Nine strictly correlated electrons in a three-dimensional harmonic dot

In continuous three-dimensional space, nine electrons have the angle-averaged density ρ of oscillator orbitals of unit length, with four internal states. By radial nodes and angular momentum, the occupations are 4 in (0, 0) and 5 in (0, 1). Pairs at distance d repel with w = 1/d. V is the least mean repulsion of any plan, a joint distribution of the 9 positions with density ρ.

Bounds on V are rounded outwards (lower ones down, upper ones up), and percentages come from the printed numbers unless stated otherwise. Each ⟨1/r⟩_k is rounded up.

A simple plan puts electron k in the k-th concentric shell of unit charge, in a random direction. By Newton's theorem it sees the inner ones as central charges, so V ≤ Σ(k − 1)⟨1/r⟩_k ≤ 1·1.23 + 2·0.998 + 3·0.864 + 4·0.766 + 5·0.686 + 6·0.614 + 7·0.543 + 8·0.445 ≤ 23.4.

Upper bounds. The mean number N(r) within r is 1, 2, … at r = 0.712, 0.921, 1.08, 1.23, 1.38, 1.54, 1.73, 1.99. Cut ρ into 1800 thin shells of equal weight, deal them into 200 equally likely configurations, optimize each one's angles and rotate it at random. Placing electrons at N(r) = t, 1 + t, 2 + t, … for 0 < t < 1 gives V ≤ 19.337, the zigzag t, 2 − t, 2 + t, 4 − t, 4 + t, … gives 19.289, and annealing the deal gives 19.277 (6 s).

Lower bounds. Suppose w ≥ g = u(r) + u(r′) + Σ_{l≤L} K_l(r, r′) P_l(cos θ) at all radii and mutual angles θ, where each kernel K_l is positive semidefinite. Summed over all pairs and self-pairs, its term is a sum of squared multipole moments, which average at least those of ρ (zero for l > 0). So V ≥ 8∫ρu + ½∬ρρK₀ − ½Σ∫ρK_l(r, r). A semidefinite program finds g in 18 radial splines, and interval arithmetic checks it everywhere, lowering it slightly where needed. Gaps to the best plan are relative to its repulsion:
L | unknowns | V ≥ | gap | time | g at r = r′ = 1.3
0 | 171 | 14.451 | 25% | 5 s | 0.385
1 | 342 | 18.508 | 4.0% | 8 s | 0.541 + 0.223 cos θ
2 | 513 | 19.136 | 0.73% | 8 s | 0.588 + 0.293 cos θ + 0.090 P₂
3 | 684 | 19.246 | 0.16% | 10 s | 0.614 + 0.339 cos θ + 0.143 P₂ + 0.037 P₃
4 | 855 | no gain | 0.16% | 11 s | 0.614 + 0.339 cos θ + 0.143 P₂ + 0.037 P₃
Terms of g under 0.0005 in size are left out.

So 19.246 ≤ V ≤ 19.277. What follows is uncertified. In the best plan, multipole fluctuations account for 2% of the unrounded gap (l = 0), 5% (l = 1) and 17% (l = 2). The rest is any other l, w − g on the plan's pairs, and discretization.

The bound's derivative approximates the Kantorovich potential v = δV/δρ; a trap −v would balance the repulsion. The last three columns are averages over the best plan, for an electron at r and for the count within r:
r | N(r) | ρ | v − v(2.5) | r² × outward force | distance to nearest neighbour | count's variance
0.41 | 0.20 | 0.69 | 3.21 | 0.18 | 1.2 | 0.16
0.59 | 0.59 | 0.65 | 2.99 | 0.50 | 1.3 | 0.24
0.82 | 1.47 | 0.57 | 2.62 | 1.15 | 1.3 | 0.25
0.98 | 2.34 | 0.49 | 2.33 | 1.80 | 1.3 | 0.38
1.1 | 3.10 | 0.43 | 2.11 | 2.29 | 1.3 | 0.63
1.2 | 3.77 | 0.37 | 1.92 | 2.71 | 1.3 | 0.36
1.4 | 5.11 | 0.27 | 1.55 | 3.54 | 1.4 | 0.11
1.5 | 5.75 | 0.22 | 1.37 | 3.92 | 1.4 | 0.59
1.7 | 6.87 | 0.14 | 1.04 | 4.61 | 1.5 | 0.71
1.9 | 7.72 | 0.078 | 0.734 | 5.20 | 1.6 | 0.35
2.2 | 8.49 | 0.029 | 0.336 | 5.90 | 1.8 | 0.25
2.5 | 8.83 | 0.0086 | 0 | 6.40 | 1.9 | 0.14

How closely the rounded series for g follow w at r = r′ = 1.3:
θ | w | L = 1 | L = 2 | L = 4
15° | 2.947 | 0.756 | 0.952 | 1.100
30° | 1.486 | 0.734 | 0.898 | 1.009
45° | 1.005 | 0.699 | 0.818 | 0.883
60° | 0.769 | 0.653 | 0.723 | 0.749
75° | 0.632 | 0.599 | 0.628 | 0.632
90° | 0.544 | 0.541 | 0.543 | 0.543
105° | 0.485 | 0.483 | 0.476 | 0.482
120° | 0.444 | 0.430 | 0.430 | 0.443
150° | 0.398 | 0.348 | 0.391 | 0.398
180° | 0.385 | 0.318 | 0.385 | 0.381

Each program's dual is a relaxed pair distribution. In any plan 9 + 2⟨Σ_{i<j} P_l(cos θ)⟩ is a mean square, but these distributions need to keep it nonnegative only for l ≤ L:
l | L = 1 | L = 2 | L = 4 | plan
1 | 0.2 | 0.2 | 0.1 | 0.1
2 | −23 | 0.9 | 1.1 | 0.9
3 | 21 | −15 | 0.3 | 0.1
4 | 27 | 38 | 11 | 14
5 | −3 | 0.3 | 19 | 13
6 | −0.6 | 17 | 10 | 8

Some of the plan's configurations, as radii and angles from the outermost, with their repulsion before rounding:
2.9 at 0°, 1.7 at 153°, 1.5 at 115°, 1.4 at 98°, 1.3 at 94°, 1.2 at 73°, 1.2 at 72°, 0.90 at 30°, 0.33 at 175°: repulsion 19.0
2.4 at 0°, 1.8 at 140°, 1.6 at 123°, 1.4 at 100°, 1.4 at 95°, 1.1 at 70°, 1.1 at 67°, 0.86 at 43°, 0.47 at 177°: repulsion 19.2
2.3 at 0°, 1.9 at 136°, 1.6 at 114°, 1.6 at 113°, 1.2 at 82°, 1.2 at 81°, 0.96 at 63°, 0.82 at 46°, 0.56 at 178°: repulsion 19.2
2.1 at 0°, 1.9 at 133°, 1.8 at 119°, 1.5 at 102°, 1.3 at 94°, 1.1 at 72°, 0.97 at 67°, 0.78 at 48°, 0.63 at 179°: repulsion 19.3
2.0 at 0°, 2.0 at 132°, 1.8 at 116°, 1.4 at 98°, 1.4 at 98°, 1.0 at 71°, 1.0 at 71°, 0.74 at 48°, 0.69 at 179°: repulsion 19.3